Lowest level of an undecomino with hard, attractive and free walls

· A B · ·
· C D E F
G H I · ·
· J K · ·

In the union of these 11 unit squares, a particle has the energy ∫|∇ψ|² + ∮αψ², so that ∂ψ/∂n + αψ = 0 on the boundary. Here α = 0 (free, or Neumann) along the top of AB; α = −1 along the bottom of JK and the right of IK; and α = ∞ (hard, ψ = 0) on every other wall. Bound the lowest eigenvalue λ, in the continuum, and decide its sign. How does λ respond to a change of one wall?

Bounds are rounded outwards (lower ones down, upper ones up). Gaps come from the printed numbers.

Along a straight run of squares, the energy per unit probability is at least the lowest level of an interval with the same length and end coefficients.

direction | runs | length | α at the ends | level ≥
along x | AB | 2 | ∞, ∞ | 2.467
along x | CDEF | 4 | ∞, ∞ | 0.616
along x | GHI | 3 | −1, ∞ | −0.990
along x | JK | 2 | −1, ∞ | −0.917
along y | ACHJ, BDIK | 4 | −1, 0 | −1.002
along y | E, F, G | 1 | ∞, ∞ | 9.869

No square's two runs are cheaper than H's, so slicing gives λ ≥ −1.992.

From above, try a piecewise bilinear ψ with these corner values:

 ·  0  0  0  ·  ·
 ·  0  0  0  0  0
 0  0  1  0  0  0
 0  0  2  7  ·  ·
 ·  0  7 20  ·  ·

Summed over A to K, ∫|∇ψ|² = (0 + 0 + 4 + 4 + 0 + 0 + 0 + 16 + 156 + 184 + 1036)/6 = 700/3 and ∫ψ² = (0 + 0 + 4 + 4 + 0 + 0 + 0 + 28 + 294 + 268 + 3418)/36 = 1004/9. The integral of ψ² is 1276/3 where α = −1. So λ ≤ −432/251 ≤ −1.721.

Hersch's method gives each shared edge its own number p, and adds p∫ψ² over that edge to the energy on one side and −p∫ψ² on the other, which changes nothing in total. Each square then separates into intervals with these Robin coefficients at their ends (α at walls), and λ is at least the lowest square's level. The table gives each interval's two coefficients and its ground state, with rounded constants and coordinates measured within the square, and adds up the exact levels, each rounded down.

square | x ends: ground state | y ends: ground state | level ≥
A | (∞, −0.17): sin(1.45x) | (−1.93, 0): cosh(2.00(1−y)) | 2.115 − 4.008 = −1.893
B | (0.17, ∞): sin(1.67(1−x)) | (−2.11, 0): cosh(2.17(1−y)) | 2.795 − 4.693 = −1.898
C | (∞, −1.17): sinh(0.726x) | (−1.22, 1.93): sinh(1.16(1−y) + 0.70) | −0.528 − 1.351 = −1.879
D | (1.17, 3.43): sin(1.71(1−x) + 0.46) | (−2.19, 2.11): cosh(2.19(1−y) + 2.0) | 2.920 − 4.801 = −1.881
E | (−3.43, 3.43): exp(−3.43x) | (∞, ∞): sin(πy) | −11.765 + 9.869 = −1.896
F | (−3.43, ∞): sinh(3.42(1−x)) | (∞, ∞): sin(πy) | −11.715 + 9.869 = −1.846
G | (∞, −3.43): sinh(3.42x) | (∞, ∞): sin(πy) | −11.715 + 9.869 = −1.846
H | (3.43, −1.18): sinh(1.03x + 0.31) | (−0.95, 1.22): sinh(0.905(1−y) + 0.95) | −1.057 − 0.820 = −1.877
I | (1.18, −1): sinh(0.973x + 1.2) | (−1.08, 2.19): sinh(0.965(1−y) + 0.47) | −0.947 − 0.931 = −1.878
J | (∞, −1.27): sinh(0.925x) | (−1, 0.95): cosh(1.01(1−y) + 1.8) | −0.856 − 1.016 = −1.872
K | (1.27, −1): sinh(0.960x + 0.99) | (−1, 1.08): sinh(0.988(1−y) + 1.6) | −0.922 − 0.976 = −1.898

Hence λ ≥ −1.898, set by B and K. Subdividing tightens this. Each row below uses the optimal p on its grid for the lower bound, and Rayleigh–Ritz with piecewise biquadratic functions for the upper one. The best trial state's kinetic energy is 2.42. Graded parts grow as 1:3:5:… from both ends.

parts per side | numbers p | functions | lower | upper | gap/kinetic energy | time
1 | 13 | 37 | −1.894 | −1.861 | 1.4% | 6 ms
2 equal | 70 | 163 | −1.889 | −1.869 | 0.83% | 10 ms
4 graded | 316 | 679 | −1.8827 | −1.8737 | 0.37% | 30 ms
8 graded | 1336 | 2767 | −1.8794 | −1.8754 | 0.17% | 90 ms
16 graded | 5488 | 11167 | −1.8778 | −1.8761 | 0.070% | 0.5 s

The attraction pulls λ below zero, which the bilinear trial state is the first to prove.

With a single wall changed, the same two methods give these enclosures of λ, for seven of the twelve walls.

wall | α | lower | upper
top of AB | 0 → ∞ | −1.879 | −1.875
bottom of JK | −1 → 0 | −0.484 | −0.472
right of IK | −1 → 0 | −0.3669 | −0.3648
left of AC | ∞ → 0 | −1.880 | −1.876
left of G | ∞ → 0 | −1.879 | −1.875
top of G | ∞ → 0 | −1.879 | −1.876
left of J | ∞ → 0 | −2.003 | −1.998